The transverse-field Ising model on a polyhedron of 20 triangles and 1 quadrilateral, at Γ = 1

With Pauli matrices on 13 sites, H = C − Γ Σ Xᵢ and C = Σ J ZᵢZⱼ over 32 bonds:
J = −1 on the path 1–2–…–13, 1–3, 1–8, 1–9, 2–6, 2–7, 2–8, 3–5, 3–9, 4–9, 4–11, 5–11, 5–13, 6–12, 6–13, 7–12, 8–10, 8–12, 9–11, 10–12, 11–13
Bound the lowest energy E₀.

Bounds are rounded outwards (lower ones down, upper ones up), and the values g(b) are rounded down before they are summed. Errors come from the printed bounds.

C is least, −32, in 2 configurations, such as all up. So −32 − 13×1 = −45 ≤ E₀ ≤ −32. Give each site half of its bonds' energy, of size at most ½Σ|J|. Xᵢ anticommutes with that, so E₀ ≥ −5×√(1² + 2²) − 4×√(1² + 2.5²) − 4×√(1² + 3²) ≥ −34.600.

No off-diagonal element is positive, so E₀ ≥ min Hψ/ψ over configurations, for any ψ > 0 (Barta). Take ψ = r^(C/2) with r = 0.674. If flipping site i raises C by 2bᵢ, then Hψ/ψ = Σ g(bᵢ) with g(b) = −b/2 − 0.674ᵇ, which is at least −3.094 at b = 6, −2.64 at 5, −2.207 at 4, −1.807 at 3, −1.455 at 2, −1.174 at 1, −1 at 0, −0.984 at −1, −1.202 at −2, −1.767 at −3, −2.846 at −4, −4.69 at −5, −7.667 at −6. The worst configuration at 8 of the 20 values of C:
C | configurations | down spins of the worst | Hψ/ψ
−32 | 2 | {} | 4g(6) + 4g(5) + 5g(4) ≥ −33.971
−24 | 10 | {1} | 2g(6) + 2g(5) + 6g(4) + 2g(3) + g(−4) ≥ −31.17
−22 | 8 | {2} | 3g(6) + g(5) + 4g(4) + 2g(3) + 2g(2) + g(−5) ≥ −31.964
−14 | 64 | {2,4} | g(6) + 5g(4) + 2g(3) + 2g(2) + g(1) + g(−4) + g(−5) ≥ −29.363
−8 | 388 | {8,11} | 2g(5) + 2g(3) + 6g(2) + g(0) + 2g(−6) ≥ −33.958
−6 | 544 | {3,4,8} | g(5) + 3g(4) + 2g(2) + 2g(1) + 2g(0) + g(−2) + g(−3) + g(−6) ≥ −27.155
0 | 1042 | {3,6,8} | g(6) + 5g(2) + g(1) + 2g(0) + g(−1) + 2g(−5) + g(−6) ≥ −31.574
12 | 100 | {3,6,8,11} | 7g(0) + 2g(−1) + 2g(−5) + 2g(−6) ≥ −33.682
The other 12 values of C give at least −33.681, so Barta's bound is E₀ ≥ −33.971.

The eigenvector certifies −33.35960 ≤ E₀ ≤ −33.35959. It has mean X ≈ 0.21, and weight ≈ 0.86 on the 2 minima of C. Optimized Barta and Rayleigh bounds, with sizes counted after symmetry, and errors from that upper end relative to the 1.35959 that it gains below −32:
  log ψ ∝ C (1 parameter): −33.963 (44%) and −33.183 (13%)
  a weight per bond (6 parameters): −33.630 (20%) and −33.196 (12%)
  + ZᵢZⱼ at distance 2 (14 parameters): −33.448 (6.5%) and −33.325 (2.5%)
  + all ZᵢZⱼ (16 parameters): −33.427 (5.0%) and −33.328 (2.3%)
  + any function of each bᵢ (27 parameters, 0.2 s): −33.3610 (0.10%) and −33.35915 (0.032%)
Minimizing ⟨H⟩ subject only to ⟨O†O⟩ ≥ 0 needs no enumeration. It gives −33.513 (11%; 52 moments) with O spanned by 1 and single Paulis, −33.513 (11%; 152 moments) with bond ZZ too and −33.3620 (0.18%; 1250 moments, 2 s) with all bond strings.

The two simple lower bounds at other fields, each retuned:
Γ | anticommutation ≥ | r | Barta ≥ | E₀ ≤
0.25 | −32.17 | 0.53 | −32.17 | −32.08
3 | −50.62 | 0.8364 | −48.37 | −44.56
10 | −133.99 | 0.9488 | −132.51 | −130.89